A wire with six sharp bends

A hard-walled strip of width 1 has mitred corners. Its centre line comes from infinity, turns 135° left at A, runs 3.5, turns 135° right at B, runs 2, turns 75° left at C, runs 1.5, turns 90° left at D, runs 1, turns 60° right at E, runs 1, turns 60° left at F, and goes on for ever. Bound the eigenvalues λₙ of −∇² below the continuum's edge π².

Bounds are rounded outwards (lower ones down, upper ones up), and the sector's radius is rounded down. Gaps and binding energies come from the printed numbers.

A 45° sector of radius 2.613 fits into the outer corner at A, out to the inner corner. The first zero of J₄ is below 7.589, so λ₁ ≤ (7.589/2.613)² ≤ 8.436, which is already below the edge.

Let the two leads start 1/4 beyond the first and last inner corners. Cut each lead off. A hard wall at the cut raises the levels. A Robin wall with the coefficient κ = √(t − ε), where t is that lead's threshold, can only lower any level that lies below the energy ε. With ε at the edge, finite elements (Lehmann–Goerisch from below, Ritz from above) bracket the count:

lead kept, in widths | Robin levels ≥ | hard levels ≤ | count | time
0 | 6.633, 6.988, 8.743, 9.871 | 6.912, 7.417, 8.918, 10.68 | 3 | 0.5 s
1/2 | 6.816, 7.055, 8.805, 9.873 | 6.866, 7.135, 8.869, 10.42 | 3 | 0.5 s
3/2 | 6.841, 7.086, 8.832, 9.871 | 6.846, 7.093, 8.842, 10.14 | 3 | 0.6 s

Putting ε at each level gives the lower bounds below, and trial tails that decay at the rate κ give the upper ones. Binding is the edge minus the upper bound.

n | κ | lower | upper | binding/edge | gap/binding
1 | 1.739 | 6.84322 | 6.84405 | 30.7% | 0.027%
2 | 1.666 | 7.0893 | 7.0905 | 28.2% | 0.043%
3 | 1.015 | 8.83702 | 8.83742 | 10.5% | 0.039%

So exactly three levels lie below the edge. By the same method, a lone bend has its lowest level in [9.7195, 9.7199] at 60°, [9.5159, 9.5166] at 75°, [9.1690, 9.1702] at 90° and [6.9769, 6.9784] at 135°. So by the upper bounds λ₁ binds 1.05 times as strongly as the sharpest bend alone. The table gives the trial probabilities (uncertified).

n | AB | BC | CD | DE | EF | both ends
1 | 51.7% | 27.5% | 0.8% | <0.1% | <0.1% | 20.0%
2 | 45.7% | 23.0% | 0.8% | <0.1% | <0.1% | 30.5%
3 | 1.3% | 3.9% | 36.6% | 36.1% | 16.6% | 5.5%